The monomer–dimer gas on the medial bow-tie lattice with two types of bond

The infinite medial bow-tie lattice has sites A to E in each cell (r₁,r₂). With a bare letter meaning cell 0, the bonds of type 1 are the translates of A–B, A–C, A–D(0,−1), A–E(0,−1), B–C(−1,0), B–D, C–E and D–E(−1,0); those of type 2 are the translates of B–C and D–E. Dimers cover bonds, no two sharing a site, with activity z on type 1 and 2z on type 2, where z = 1/2. Bound the pressure p = lim (ln Z)/N per site.

Bounds are rounded outwards (lower ones down, upper ones up). Gaps and percentages come from the printed numbers.

By Heilmann–Lieb the matching polynomial's roots are real, with squares x ≤ 4×4 = 16, as a path continues along bonds of total weight at most 4. So p is the mean of g(x) = ½ ln(1 + (1/2)x), whose derivatives alternate in sign. By Godsil, ⟨xᵏ⟩ counts closed walks of length 2k on the tree of self-avoiding paths, each outward step weighted by its activity over z.

From A, the paths of 1, 2, … steps weigh 4, 16, 48, 168, 504, and the closed walks of 2, 4, … steps 4, 4² + 4×4 = 32, 4³ + 2×4×16 + 4×4² + 48 = 304, then 3144 and 34192.
From B, C, D or E, the paths of 1, 2, … steps weigh 5, 17, 56, 176, 560, and the closed walks of 2, 4, … steps 5, 5² + 3 + 2×4 + 2×3 = 42, 5³ + 2×5×17 + 3² + 2×4² + 2×3² + 56 = 410, then 4306 and 47218.
With two rings of 3 bonds per cell, of total weight 4, the mean first departs from that on the tree of all non-reversing paths at k = 3: 1968/5 − 6×4/5 = 1944/5.

For k = 0, 1, …, the moments mₖ = ⟨xᵏ⟩ begin 1, 24/5, 40, 1944/5, 20368/5, 223064/5, 2515184/5, 5790304. The means of (16 − x)xᵏ begin 56/5, 184/5, 1256/5, 10736/5, 102824/5, 210768.

A Gauss, Radau or Lobatto rule replaces the spectrum by a few weighted nodes with the same moments up to order K, fixing none, one or both ends of x's range as nodes. The others are the roots of a polynomial that is orthogonal under the weight which vanishes at those ends. The rule integrates a Hermite interpolant of g, whose remainder has one sign, so rules with a node at 0 give lower bounds and the others upper bounds.
K = 1: Lobatto gives (7/10) g(0) + (3/10) g(16), so p ≥ 0.329.
   Gauss gives g(24/5), so p ≤ 0.612.
K = 2: Radau gives (53/125) g(0) + (72/125) g(25/3), so p ≥ 0.472.
   Radau gives (392/445) g(23/7) + (53/445) g(16) ≈ 0.428 + 0.131, so p ≤ 0.559.
K = 3: Lobatto gives (57/157) g(0) + 0.5877 g(157/23) + (52/1055) g(16) ≈ 0 + 0.436 + 0.054, so p ≥ 0.490.
   Gauss, from the roots of 53x² − 615x + 832, gives 0.6182 g(1.564) + 0.3818 g(10.04) ≈ 0.179 + 0.343, so p ≤ 0.522.
K = 4: Radau, from the roots of 104x² − 1563x + 4601, gives 0.27355 g(0) + 0.45744 g(4.018) + 0.26901 g(11.01) ≈ 0 + 0.2520 + 0.2519, so p ≥ 0.503.
   Radau, from the roots of 570x² − 5783x + 6217, gives 0.5548 g(1.222) + 0.4241 g(8.923) + 0.02111 g(16) ≈ 0.1323 + 0.3600 + 0.0232, so p ≤ 0.516.
K = 5: Lobatto, from the roots of 6217x² − 84925x + 216957, gives 0.249585 g(0) + 0.429829 g(3.40189) + 0.312030 g(10.2582) + 0.00855598 g(16) ≈ 0 + 0.2135 + 0.2829 + 0.0094, so p ≥ 0.5058.
   Gauss, from the roots of 6293x³ − 114185x² + 505937x − 307816, gives 0.4338 g(0.7211) + 0.3616 g(5.872) + 0.20463 g(11.551) ≈ 0.0668 + 0.2477 + 0.1958, so p ≤ 0.5103.
K = 6: Radau, from the roots of 38477x³ − 830409x² + 5081036x − 7732985, gives 0.2070 g(0) + 0.3489 g(2.285) + 0.2843 g(7.383) + 0.1598 g(11.91) ≈ 0 + 0.1329 + 0.2197 + 0.1550, so p ≥ 0.5076.
   Radau, from the roots of 541493x³ − 9100415x² + 36180274x − 18580679, gives 0.4004 g(0.6012) + 0.3538 g(5.174) + 0.2422 g(11.03) + 0.003568 g(16) ≈ 0.0526 + 0.2260 + 0.2270 + 0.0039, so p ≤ 0.5095.

Gaps are relative to the last row's midpoint, p ≈ 0.508, and some odd K are skipped.
K | p ≥ | p ≤ | gap/p
6 | 0.5076 | 0.5095 | 0.37%
7 | 0.50792 | 0.50866 | 0.15%
8 | 0.50822 | 0.50854 | 0.063%
10 | 0.508325 | 0.508380 | 0.011%
12 | 0.5083439 | 0.5083539 | 0.0020%
14 | 0.5083474 | 0.5083493 | 0.00037%
15 | 0.50834770 | 0.50834853 | 0.00016%
These rules and 15 exact moments took 0.7 s. The Mayer series begins 6/5 − 5/2 + 81/10 − 1273/40 ≈ −25.03, with growing terms. Over a range of z, K = 8 gives:
z | p ≥ | p ≤
1/8 | 0.209640 | 0.209641
1/4 | 0.337901 | 0.337924
1/2 | 0.50822 | 0.50854
1 | 0.7166 | 0.7189
2 | 0.9553 | 0.9646
5 | 1.301 | 1.336

The covered share of the sites is ρ = ⟨zx/(1 + zx)⟩. Its derivatives in x alternate too, and the rules without the top node are Padé approximants. These are the first few.
ρ ≤ 24z/(5 + 24z) ≤ 0.7059
ρ ≥ 72z/(15 + 125z) ≥ 0.4645
ρ ≤ (1272z + 4160z²)/(265 + 3075z + 4160z²) ≤ 0.5897
ρ ≥ (2496z + 16712z²)/(520 + 7815z + 23005z²) ≥ 0.5330
ρ ≤ (151032z + 1481840z² + 1539080z³)/(31465 + 570925z + 2529685z² + 1539080z³) ≤ 0.5592
K = 15 gives 0.5503297 ≤ ρ ≤ 0.5503394. The Bethe approximation, which ignores rings, gives p ≈ 0.5107, and that lies 0.46% of p above the upper bound.